Barta's bound for the Heisenberg model on a 10-site fragment of the square lattice

For 10 spins 1/2, H = Σ Sᵢ·Sⱼ over 11 bonds: 1–2, 2–5, 3–4, 3–6, 4–5, 4–7, 5–8, 6–7, 6–9, 7–8, 9–10. Bound the lowest energy E with total Sᶻ = 0, and the step from E to the lowest energy with Sᶻ = 1.

Bounds are rounded outwards (lower ones down, upper ones up) unless marked “about”. Errors and the step's range come from the printed bounds.

Rotating the sublattice {1,3,5,7,9} by π about z (Marshall) makes every exchange element −1/2, so E ≥ min Hψ/ψ for any ψ > 0 on the 252 configurations with 5 spins down. By Lieb–Mattis the ground state has spin (5 − 5)/2 = 0, so E is its energy. If a counts antiparallel bonds, ψ = 1 has Hψ/ψ = 2.75 − a. As a is at most 11 and averages 11×2×5×5/(10×9) = 55/9, −8.25 ≤ E ≤ −3.361.

Take ψ = tᵃ with t = 1.34. Exchanging an antiparallel bond's spins adds −½t^(the change in a) to the diagonal energy. The worst configuration at each a:
a | configurations | down spins of the worst | Hψ/ψ
11 | 2 | {1,3,5,7,9} | −2.75 − ½(2t⁻¹ + 6t⁻³ + 3t⁻⁴) ≥ −5.209
10 | 4 | {2,3,5,7,9} | −2.25 − ½(t + 2t⁻¹ + t⁻² + 4t⁻³ + 2t⁻⁴) ≥ −5.087
9 | 8 | {2,3,4,8,9} | −1.75 − ½(t + 1 + 4t⁻¹ + t⁻² + 2t⁻³) ≥ −5.107
8 | 28 | {1,4,5,7,9} | −1.25 − ½(t³ + 1 + 6t⁻¹) ≥ −5.192
7 | 56 | {1,3,4,5,9} | −0.75 − ½(t⁴ + 2t + 4t⁻¹) ≥ −5.195
6 | 68 | {2,3,4,5,9} | −0.25 − ½(t⁴ + t³ + 2t + 2t⁻¹) ≥ −5.152
5 | 52 | {1,6,7,8,9} | 0.25 − ½(t⁴ + 2t³ + 2t) ≥ −5.109
4 | 20 | {1,3,4,6,7} | 0.75 − ½(t⁴ + 2t³ + t) ≥ −3.939
3 | 14 | {1…5} | 1.25 − ½(t⁴ + 2t³) ≥ −2.769
So E ≥ −5.209. Raising t worsens the row a = 7, and lowering it a = 11. Numerically, those values of a hold 18% and 19% of the true state's weight.

For comparison, H is the sum of the stars of 1, 2 and 3 bonds around {1,3,5,7,9}, with the minima −(1 + 2)/4, −(2 + 2)/4 and −(3 + 2)/4, so E ≥ −0.75 − 2×1 − 2×1.25 = −5.25.

The eigenvector certifies −4.84137 ≤ E ≤ −4.84136. Barta's and Rayleigh's bounds, each optimized, with parameters counted after symmetry and errors relative to that upper end:
  tᵃ (1 parameter): −5.202 (7.4%) and −4.532 (6.4%)
  a factor per bond (6 parameters): −5.066 (4.6%) and −4.774 (1.4%)
  + pairs at distance 2 (12 parameters): −4.997 (3.2%) and −4.804 (0.77%)
  + all pairs (20 parameters): −4.904 (1.3%) and −4.8392 (0.045%)
Rayleigh's best t is about 1.543, and at its unrounded value Barta's bound is about −7.8.

With 4 spins down, such functions give [−4.405, −4.26]. So by them alone the singlet–triplet gap lies between −4.405 + 4.8392 = 0.4342 and −4.26 + 4.904 = 0.644. That sector's eigenvector certifies [−4.27182, −4.27181], and the two eigenvectors narrow the difference to [0.56954, 0.56956].